A one-dimensional cluster ABC with contact forces

The real line holds one particle A of mass 2, one particle B of mass 1 and one particle C of mass 1. H = Σpᵢ²/2mᵢ + Σgᵢⱼδ(xᵢ − xⱼ) over three pairs (ħ = 1), where g(AB) = −1, g(AC) = −3 and g(BC) = 1. Is ABC stable, and where is the bottom E of its spectrum?

Decimal bounds, including those on the margin of stability, are rounded outwards (lower ones down, upper ones up). Percentages come from the printed bounds.

A pair of reduced mass μ has the cusp exp(−κ|x|), with κ = −μg: κ(AB) = 1 × 2/3 = 2/3, κ(AC) = 3 × 2/3 = 2 and κ(BC) = −1 × 1/2 = −1/2. So AB is bound at −½ × 2/3 × 1 = −1/3 and AC is bound at −½ × 2 × 3 = −3.

Hall–Post: the internal kinetic energy is the sum of the pairs' relative ones with weights (mᵢ + mⱼ)/4, and each weight divides that pair's energy. Dropping the BC repulsion leaves E ≥ −(1/3)/(3/4) − 3/(3/4) = −40/9 ≥ −4.4445.

Barta: E is at least the least Hψ/ψ of any positive ψ. The product ψ of the three cusps cancels every δ, and decays in each gap at the rate a = Σκ of the pairs spanning it. With vᵢ = −∂ᵢ ln ψ/mᵢ, the three orderings up to reflection have
ordering | a | v | Hψ/ψ = −Σ½mv² | probability
ABC | 8/3, 3/2 | −4/3, 7/6, 3/2 | −16/9 − 49/72 − 9/8 = −43/12 | 1/26
ACB | 8/3, 1/6 | −4/3, 5/2, 1/6 | −16/9 − 25/8 − 1/72 = −59/12 | 9/26
BAC | 1/6, 3/2 | −1/6, −2/3, 3/2 | −1/72 − 4/9 − 9/8 = −19/12 | 8/13
The least value, in ACB, proves E ≥ −59/12 ≥ −4.9167. The probabilities go as 1/Πa, and averaging gives E ≤ −439/156 ≤ −2.8141.

The v need not be a gradient. Squaring ∂ᵢ + mᵢvᵢ proves E ≥ −max Σ½mv² whenever the separation speeds of two neighbours, before and after their exchange, add up to at least −2g: 2 for AB, 6 for AC and −2 for BC. The optimum rounds to this, with v reversed and negated in mirror images.
ordering | v | Σ½mv²
ABC | −1.23, 1.33, 1.14 | 3.04715
ACB | −1.05, 1.96, 0.15 | 3.03455
BAC | −0.33, −0.89, 2.1 | 3.05155
In BAC, for instance, BA has −0.56 + 2.56 = 2 with ABC and AC has 2.99 + 3.01 = 6 with BCA. Hence E ≥ −3.05155.

For an upper bound, let the rate in a gap depend freely on the two groups that it separates: a = 2 for A–BC, 0.01 for B–AC and 2 for C–AB.
ordering | probability, rounded to sum to 1 | v | Σ½mv² | contacts Σga
ABC | 0.0024 | −1, 0, 2 | 3.000 | −2 + 2 = 0
ACB | 0.4988 | −1, 1.99, 0.01 | 2.980 | −6 + 0.01 = −5.99
BAC | 0.4988 | −0.01, −0.995, 2 | 2.990 | −0.01 − 6 = −6.01
The unrounded entries give E ≤ −2.9999, and sums of 3, 8 and 24 such functions give −3.0020, −3.0126 and −3.0136 (0.47 s).

Against E ≤ −3.0136, relative gaps are 47% for Hall–Post, 63% for Barta and 0.99% for the unrounded v, whose bound is −3.0434 (7 ms). Dropping the BC repulsion lowers that to −3.370. Uncertified, the optimum's multipliers (and the trial state) give probability 0.470 (0.496) to BAC, 0.468 (0.469) to ACB and 0.062 (0.035) to ABC, while ⟨δ⟩ is 0.31 (0.17) for AB, 1.97 (1.99) for AC and 0.14 (0.12) for BC.

Thresholds are −3 for B + AC, −1/3 for C + AB and 0 for A + BC. So ABC is stable, by at least 0.0136 and at most 0.0434, against B + AC.